Rydberg blockade on a 13-site patch of the square lattice, at detuning Δ = 1.5

13 atoms sit on a square grid of spacing 1 (dots are empty):
  .  .  1  .  .
  .  2  3  4  .
  5  6  7  8  9
  . 10 11 12  .
  .  . 13  .  .
A radius of 1.6 blockades 32 pairs. No such pair may be doubly excited. In units of half the Rabi frequency, H = −Σ σˣᵢ − Δk on the allowed configurations, where k counts excited atoms and Δ = 1.5. Bound the lowest energy E₀.

Bounds, including those on Hψ/ψ, ⟨k⟩ and the cliques' levels, are rounded outwards (lower ones down, upper ones up). Widths come from the printed bounds.

Keeping the blockade only inside the cliques {1}, {2,5,6}, {3,4,7,8}, {9,12}, {10,11,13} enlarges the space, which can only lower the energy. Each clique is then a superatom whose drive grows as √size, with lowest level −(1.5 + √(2.25 + 4×4))/2 > −2.887, −(1.5 + √(2.25 + 4×3))/2 > −2.638, −(1.5 + √(2.25 + 4×2))/2 > −2.351 and −(1.5 + √(2.25 + 4×1))/2 = −2, so E₀ ≥ −2.887 − 2×2.638 − 2.351 − 2 = −12.514.

Off-diagonal elements are ≤ 0, so E₀ ≥ min Hψ/ψ for any ψ > 0 (Barta). The N(k) configurations with k excitations leave at most F(k) atoms free to be excited. Take ψ = 0.97ᵏ. Then Hψ/ψ (last column) is lowest for an excited set that leaves the most free:
k | N | such a set | its free atoms | F | −k/0.97 − 1.5k − 0.97F ≥
0 | 1 | {} | {1…13} | 13 | −12.61
1 | 13 | {1} | {5…13} | 9 | −11.27
2 | 46 | {1,5} | {7,8,9,11,12,13} | 6 | −10.89
3 | 50 | {1,5,9} | {7,11,13} | 3 | −10.51
4 | 12 | {1,5,7,9} | {13} | 1 | −11.1
5 | 1 | {1,5,7,9,13} | {} | 0 | −12.66
So this ψ gives E₀ ≥ −12.66. From above, ψ = 2.8ᵏ weights the rows by N×7.84ᵏ ≈ 1, 102, 2827, 24,095, 45,336, 29,620. The unrounded weights give ⟨k⟩ ≥ 3.995, so E₀ ≤ −(1.5 + 2/2.8)⟨k⟩ ≤ −8.84.

Now let ψ be any function of k. Barta gives E₀ ≥ −10.99 if every ratio r(k) = ψ(k+1)/ψ(k) has F(k)r(k) ≤ 10.99 − 1.5k − k/r(k−1). Rounding each down:
  r(0) = 10.99/13 → 0.845
  r(1) = (10.99 − 1.5 − 1/0.845)/9 → 0.922
  r(2) = (10.99 − 3 − 2/0.922)/6 → 0.97
  r(3) = (10.99 − 4.5 − 3/0.97)/3 → 1.132
  r(4) = (10.99 − 6 − 4/1.132)/1 → 1.456
and finally 10.99 − 7.5 − 5/1.456 ≈ 0.056 ≥ 0. This is a tridiagonal eigenproblem with squared off-diagonals (k+1)F(k) = 13, 18, 18, 12, 5. Rayleigh's upper bound replaces F(k) by its mean (k+1)N(k+1)/N(k), giving 13, 2²×46/13 ≈ 14.2, 3²×50/46 ≈ 9.78, 4²×12/50 ≈ 3.84, 5²×1/12 ≈ 2.08.

Or each excited atom brings its own factor:
atoms | neighbours | factor | true occupation ≈
1, 5, 9, 13 | 1: {2,3,4} | 1.3 | 0.77
2, 4, 10, 12 | 2: {1,3,5,6,7} | 0.74 | 0.001
3, 6, 8, 11 | 3: {1,2,4,6,7,8} | 0.52 | 0.01
7 | 7: {2,3,4,6,8,10,11,12} | 1.19 | 0.70
Of the 123 configurations, none is worse than the first of these three:
  none excited, all free: −4×1.3 − 4×0.74 − 4×0.52 − 1.19 ≥ −11.430
  {1,5,7,9,13} excited, none free: −7.5 − 4/1.3 − 1/1.19 ≥ −11.418
  {2,4,10,12} excited, none free: −6 − 4/0.74 ≥ −11.406
So E₀ ≥ −11.430, against −12.66 with one factor.

Barta's and Rayleigh's bounds, each optimized separately, with parameters counted after symmetry and widths relative to the 2.5972 that driving provably gains below −7.5:
  ψ(k), from the two tridiagonal eigenvalues (5 parameters): [−10.9816, −9.1261], 71%
  a factor per excited atom (4 parameters): [−11.4141, −10.0870], 51%
  × a function of k (8 parameters): [−10.3559, −10.0912], 10%
  × a factor per free atom (12 parameters): [−10.1581, −10.0963], 2.4%
  × pair factors at distance 2 in the blockade graph (18 parameters): [−10.1192, −10.0967], 0.87%
  eigenvector (all 123 configurations): [−10.0973, −10.0972]

Elsewhere ψ(k) gives [−2.71, −2.54] at Δ = −4, [−7.02, −5.83] at Δ = 0, [−12.74, −11.09] at Δ = 2 and [−100.26, −100.10] at Δ = 20. For large Δ the ends approach −5Δ − 5/Δ and −5Δ − 2.08/Δ.